Two strictly correlated electrons in a double dot

In continuous three-dimensional space, the density ρ is a sum of normalized Gaussians ∝ exp(−a|r − R|²) with centres R on the z axis: weight 1.1 with a = 1 at z = 0 and weight 0.9 with a = 4 at z = 1.5. At distance d the two electrons repel with 1/d. V is the least mean repulsion of any plan, a joint distribution of their positions with density ρ.

Bounds on V are rounded outwards (lower ones down, upper ones up). Percentages come from the printed numbers.

Let s be the distance from the z axis. Each electron has ⟨z⟩ = 0.675, a variance of 0.888 in z, and ⟨s²⟩ = 0.663. The mean d² is at most 4(0.888 + 0.663), which would need a fixed centre of mass. As 1/d is falling and convex in d², V ≥ 0.401, which misses by 10% of V (in percentages, the best upper bound below stands for V). Independent electrons would repel by 0.875 (uncertified).

Putting them on opposite sides of the axis keeps ρ and maximizes d² = (z − z′)² + (s + s′)², which leaves a transport problem in the half-plane of (z, s). On a mesh, a plan that pairs cells gives an upper bound. A bilinear Kantorovich potential with u(r) + u(r′) ≤ 1/d everywhere gives V ≥ ∫ρu. Both allow for the curvature of 1/d, at most 2/d³, inside the cells, and for the density beyond the mesh.
cells | V ≥ | V ≤ | gap/V | time
18×6 | 0.381 | 0.454 | 16% | 0.2 s
30×10 | 0.4333 | 0.4483 | 3.4% | 0.3 s
48×16 | 0.4425 | 0.4467 | 0.94% | 1 s
72×24 | 0.44458 | 0.44607 | 0.33% | 9 s
108×36 | 0.44523 | 0.44585 | 0.14% | 92 s

Moving the dots, with their shapes fixed (72×24 cells):
centres | V ≥ | V ≤
0, 0.375 | 0.5668 | 0.5693
0, 0.75 | 0.5358 | 0.5380
0, 2.25 | 0.3586 | 0.3597

The rest is uncertified, from the finest mesh. For an electron at a given z, the table has the density per unit length, the mean number to its left, its partner's mean position and distance, u on and off the axis, and half the Hartree potential on the axis, which an independent partner would give. Only the potentials' slopes are comparable.
z | per length | number to the left | partner's z | distance | u, s = 0 | u, s = 0.7 | ½v_H
−1.25 | 0.13 | 0.04 | 1.2 | 2.7 | 0.020 | 0.004 | 0.57
−1 | 0.23 | 0.09 | 1.3 | 2.6 | 0.058 | 0.038 | 0.64
−0.75 | 0.35 | 0.16 | 1.4 | 2.5 | 0.100 | 0.075 | 0.72
−0.5 | 0.48 | 0.26 | 1.5 | 2.4 | 0.145 | 0.116 | 0.80
−0.25 | 0.58 | 0.40 | 1.6 | 2.3 | 0.196 | 0.158 | 0.87
0 | 0.62 | 0.55 | 1.6 | 2.2 | 0.252 | 0.203 | 0.92
0.25 | 0.58 | 0.70 | 1.6 | 2.1 | 0.313 | 0.249 | 0.97
0.5 | 0.50 | 0.84 | 1.6 | 2.0 | 0.378 | 0.291 | 1.02
0.75 | 0.46 | 0.96 | 1.0 | 2.2 | 0.429 | 0.321 | 1.10
1 | 0.60 | 1.08 | 0.02 | 2.4 | 0.407 | 0.323 | 1.22
1.25 | 0.92 | 1.27 | −0.3 | 2.4 | 0.378 | 0.306 | 1.34
1.5 | 1.08 | 1.53 | −0.3 | 2.3 | 0.342 | 0.277 | 1.37
1.75 | 0.82 | 1.78 | −0.1 | 2.2 | 0.299 | 0.238 | 1.25
2 | 0.38 | 1.93 | 0.2 | 2.0 | 0.247 | 0.190 | 1.03

The plan has a correlation coefficient of −0.69 along the axis and −0.66 across it. Its mean d² is 5.212, against the limit of 6.20, and d has mean 2.269 and spread 0.25. With 0.96 electrons below z = 0.75, both lie on one side of it with probability 0.05; the least possible is 0.04, and independence gives 0.50.